Bottom of the lowest band, from local energies, in a tetragonal lattice with space group P4/nbm

A particle in the infinite continuum has H = −∇² + V, where

V = −4 C₁ − 2 C₂
C₁ = sin x sin y cos z
C₂ = sin 2x cos y sin z − cos x sin 2y sin z

The coordinates are the phases bᵢ·r of the cell's reciprocal basis, so ∇² = ∂x² + ∂y² + 0.75∂z², with energies in units of ħ²b₁²/2m. Reciprocal vectors G = (h, j, l) have integer entries, and |G|² = h² + j² + 0.75l². Bound the least energy E₀, which is measured from V's mean.

Bounds are rounded outwards (lower ones down, upper ones up). Percentages come from the printed numbers.

Term by term V ≥ −(4×1 + 2×2) = −8, and subdividing the cell proves V ≥ v = −4.01. To improve on E₀ ≥ −4.01, write H = (∇ + ∇S)†·(∇ + ∇S) + ε, with S real and periodic. Here ε = V + ∇²S − |∇S|² is the local energy of exp(−S). The first term is nonnegative and annihilates exp(−S), so min ε ≤ E₀ ≤ max ε (Barta).

Build S from C₁ and C₂. Each symmetrized wave C below has −∇²C = tC, so its coefficient in ∇Cᵢ·∇Cⱼ is that in CᵢCⱼ times (tᵢ + tⱼ − t)/2.

wave | t | size at most
C₁ | 2.75 | 1
C₂ | 5.75 | 2
C₃ = sin x sin y | 2 | 1
C₄ = cos 2z | 3 | 1
C₅ = cos 2x + cos 2y | 4 | 2
C₆ = sin x sin y cos 2z | 5 | 1
C₇ = cos 2x cos 2z + cos 2y cos 2z | 7 | 2
C₈ = cos 2x cos 2y | 8 | 1
C₉ = sin 2x cos y sin 2z − cos x sin 2y sin 2z | 8 | 2
C₁₀ = sin 3x sin y + sin x sin 3y | 10 | 2
C₁₁ = cos 2x cos 2y cos 2z | 11 | 1
C₁₂ = sin 3x sin y cos 2z + sin x sin 3y cos 2z | 13 | 2
C₁₃ = cos 4x + cos 4y | 16 | 2
C₁₄ = cos 3x sin 2y sin 2z − sin 2x cos 3y sin 2z | 16 | 2
C₁₅ = sin 3x sin 3y | 18 | 1
C₁₆ = cos 4x cos 2z + cos 4y cos 2z | 19 | 2
C₁₇ = cos 4x cos 2y + cos 2x cos 4y | 20 | 2
C₁₈ = sin 3x sin 3y cos 2z | 21 | 1
C₁₉ = cos 4x cos 2y cos 2z + cos 2x cos 4y cos 2z | 23 | 2

C₁² = 1/8 + (1/8) C₄ − (1/8) C₅ − (1/8) C₇ + (1/8) C₈ + (1/8) C₁₁, so |∇C₁|² = 11/32 + (5/32) C₄ − (3/32) C₅ + (3/32) C₇ − (5/32) C₈ − (11/32) C₁₁
C₁C₂ = −(1/8) C₉ − (1/8) C₁₄, so ∇C₁·∇C₂ = −(1/32) C₉ + (15/32) C₁₄
C₂² = 1/4 − (1/4) C₃ − (1/4) C₄ + (1/8) C₅ + (1/4) C₆ − (1/8) C₇ − (1/4) C₁₀ + (1/4) C₁₂ − (1/8) C₁₃ − (1/4) C₁₅ + (1/8) C₁₆ − (1/8) C₁₇ + (1/4) C₁₈ + (1/8) C₁₉, so |∇C₂|² = 23/16 − (19/16) C₃ − (17/16) C₄ + (15/32) C₅ + (13/16) C₆ − (9/32) C₇ − (3/16) C₁₀ − (3/16) C₁₂ + (9/32) C₁₃ + (13/16) C₁₅ − (15/32) C₁₆ + (17/32) C₁₇ − (19/16) C₁₈ − (23/32) C₁₉

For S = s₁C₁ + s₂C₂, ε has mean −0.34375 s₁² − 1.4375 s₂², and its terms include C₁ times −4 − 2.75 s₁ and C₂ times −2 − 5.75 s₂.

The coefficients −16/11 and −8/23 would make ∇²S cancel V. Tuned for a term-by-term estimate, S = −0.9 C₁ − 0.34 C₂ gives
ε = −0.4446125 − 1.525 C₁ − 0.045 C₂ + 0.137275 C₃ − 0.0037375 C₄ + 0.02175 C₅ − 0.093925 C₆ − 0.043425 C₇ + 0.1265625 C₈ + 0.019125 C₉ + 0.021675 C₁₀ + 0.2784375 C₁₁ + 0.021675 C₁₂ − 0.0325125 C₁₃ − 0.286875 C₁₄ − 0.093925 C₁₅ + 0.0541875 C₁₆ − 0.0614125 C₁₇ + 0.137275 C₁₈ + 0.0830875 C₁₉.
The waves add up to at most 3.7776 in size, so E₀ ≥ −4.223, which is no better than v.

Tuned for the true minimum, S = −C₁ − 0.22 C₂ gives
ε = −0.413325 − 1.25 C₁ − 0.735 C₂ + 0.057475 C₃ − 0.104825 C₄ + 0.0710625 C₅ − 0.039325 C₆ − 0.0801375 C₇ + 0.15625 C₈ + 0.01375 C₉ + 0.009075 C₁₀ + 0.34375 C₁₁ + 0.009075 C₁₂ − 0.0136125 C₁₃ − 0.20625 C₁₄ − 0.039325 C₁₅ + 0.0226875 C₁₆ − 0.0257125 C₁₇ + 0.057475 C₁₈ + 0.0347875 C₁₉.
Subdivision proves −1.391 ≤ ε ≤ 1.26 everywhere.

Since min ε is concave in S, it can be maximized numerically, and then proved by subdivision. The listed waves join S in order of their terms' sizes in the last ε above. The shortfall is measured from the upper end of −0.8715 ≤ E₀ ≤ −0.8714, which Ritz's method and a Schur complement give in 572 fully symmetric functions (the ground state is positive, so it has that symmetry).

waves in S | rounded coefficients of C₁, C₂ | E₀ ≥ | relative shortfall | time
C₁ and C₂ | −1.0, −0.21 | −1.383 | 59% | 0.7 s
+ C₁₁, C₁₄ | −1.2, −0.26 | −1.188 | 36% | 0.7 s
+ C₅, C₇, C₈ | −1.3, −0.29 | −1.123 | 29% | 0.6 s
+ C₃, C₄, C₁₇, C₁₈, C₁₉ | −1.3, −0.29 | −1.046 | 20% | 0.7 s
+ C₆, C₉, C₁₀, C₁₂, C₁₃, C₁₅, C₁₆ | −1.3, −0.28 | −1.016 | 17% | 0.9 s
+ 19 more from the previous row's ε | −1.4, −0.31 | −0.924 | 6.0% | 1.8 s

Add one wave to C₁ and C₂ and optimize again, for six of the 17 others. C₄ with a rounded coefficient of −0.025 gives E₀ ≥ −1.309 (removing 14% of the shortfall), C₅ with −0.022 gives −1.365 (3.5%), C₇ with 0.015 gives −1.370 (2.5%), C₈ with 0.014 gives −1.294 (17%) and C₁₁ with 0.015 gives −1.274 (21%). C₁₄ removes little or nothing.

Second-order perturbation theory gives −4²×(1/8)/2.75 − 2²×(1/4)/5.75 ≈ −0.9012, which is provably too low, by about 3.4% of |E₀|.